Bazley's bounds for two particles in a three-dimensional trap, with dipolar repulsion

Two particles in ℝ³ have H = ½(p₁² + p₂² + r₁² + r₂²) + V in oscillator units, with V = 20/r³ at distance r. E is the lowest level with relative angular momentum 1 (as for polarized fermions) and an unexcited centre of mass.

Bounds are rounded outwards (lower ones down, upper ones up). Gaps and other percentages come from the printed numbers.

Write the state as f(r) times the free r exp(−r²/4). On f, H = 4 + K + V, and means ⟨…⟩ have the weight r⁴ exp(−r²/2). Here Krᵏ = k rᵏ − k(k + 3) rᵏ⁻², so Kr² = −10 + 2r² and Kr⁴ = −28r² + 4r⁴. ⟨Krᵏ⟩ = 0 and ⟨r⟩ = μ = (8/3)√(2/π) ≈ 2.127692 give ⟨r⁻³⟩ = (1/8)μ, ⟨r⁻¹⟩ = (1/4)μ, ⟨r²⟩ = 5, ⟨r³⟩ = 6μ, ⟨r⁴⟩ = 35, ⟨r⁵⟩ = 48μ, ⟨r⁶⟩ = 315, ⟨r⁷⟩ = 480μ, ⟨r⁸⟩ = 3465, ⟨r⁹⟩ = 5760μ and ⟨r¹¹⟩ = 80640μ.

K has eigenfunctions f₀ = 1, f₁ = 1 − (1/5)r² and f₂ = 1 − (2/5)r² + (1/35)r⁴, at 0, 2 and 4, and ⟨f₁²⟩ = ⟨1 − (2/5)r² + (1/25)r⁴⟩ = 1 − 2 + 7/5 = 2/5 and ⟨f₂²⟩ = ⟨1 − (4/5)r² + (38/175)r⁴ − (4/175)r⁶ + (1/1225)r⁸⟩ = 1 − 4 + 38/5 − 36/5 + 99/35 = 8/35. If P projects on the first n, Schwarz's inequality gives Bazley's V ≥ P(PV⁻¹P)⁻¹P. K plus this smaller operator is an n × n matrix with all other levels untouched, so its levels are lower bounds. V⁻¹ = r³/20 needs
⟨f₀|r³|f₀⟩ = ⟨r³⟩ = 6μ
⟨f₀|r³|f₁⟩ = ⟨r³ − (1/5)r⁵⟩ = 6μ − (48/5)μ = −(18/5)μ
⟨f₁|r³|f₁⟩ = ⟨r³ − (2/5)r⁵ + (1/25)r⁷⟩ = 6μ − (96/5)μ + (96/5)μ = 6μ
⟨f₀|r³|f₂⟩ = ⟨r³ − (2/5)r⁵ + (1/35)r⁷⟩ = 6μ − (96/5)μ + (96/7)μ = (18/35)μ
⟨f₁|r³|f₂⟩ = ⟨r³ − (3/5)r⁵ + (19/175)r⁷ − (1/175)r⁹⟩ = 6μ − (144/5)μ + (1824/35)μ − (1152/35)μ = −(18/5)μ
⟨f₂|r³|f₂⟩ = ⟨r³ − (4/5)r⁵ + (38/175)r⁷ − (4/175)r⁹ + (1/1225)r¹¹⟩ = 6μ − (192/5)μ + (3648/35)μ − (4608/35)μ + (2304/35)μ = 6μ.
Normalized, V⁻¹ ≈ [[0.6383, −0.6056, 0.1144], [−0.6056, 1.596, −1.267], [0.1144, −1.267, 2.793]], which is inverted before rounding.
n = 1 gives the level 20/(6μ) ≈ 1.567 < 2, so E − 4 ≥ 1.566.
For n = 2, inverting and adding K gives [[2.448, 0.929], [0.929, 2.979]], with lowest eigenvalue 2.7135 − √(0.2655² + 0.929²) ≈ 1.747 < 4, so E − 4 ≥ 1.747.
For n = 3, inverting and adding K gives [[2.9987, 1.6256, 0.6144], [1.6256, 3.8604, 0.7772], [0.6144, 0.7772, 4.6854]], with lowest eigenvalue 1.748 < 6, so E − 4 ≥ 1.747.

From above, ⟨1/r³ − (1/5)/r⟩ = (1/8)μ − (1/20)μ = (3/40)μ and ⟨1/r³ − (2/5)/r + (1/25)r⟩ = (1/8)μ − (1/10)μ + (1/25)μ = (13/200)μ give the Ritz matrix [[5.319, 5.046], [5.046, 8.915]], with lowest eigenvalue 7.117 − √(1.798² + 5.046²) ≈ 1.760. Here are the bounds on E − 4, with gaps relative to V's shift of this level, about 1.75.
n | lower | upper | gap
1 | 1.566 | 5.320 | 215%
2 | 1.747 | 1.761 | 0.80%
4 | 1.7480 | 1.7545 | 0.37%
8 | 1.7497 | 1.7509 | 0.069%
16 | 1.750307 | 1.750364 | 0.0033%
32 | 1.75034825 | 1.75034888 | 3.6×10⁻⁵%
The last step divides the gap by 0.0033/(3.6×10⁻⁵) ≈ 92, and 86% of the rest is the lower bound's, measured from the middle of the final enclosure. Inner projections and Rayleigh–Ritz on 16 powers of r, odd ones included (0.11 s), give 1.750348783 ≤ E − 4 ≤ 1.750348797. Altogether 5.750348783 ≤ E ≤ 5.750348797.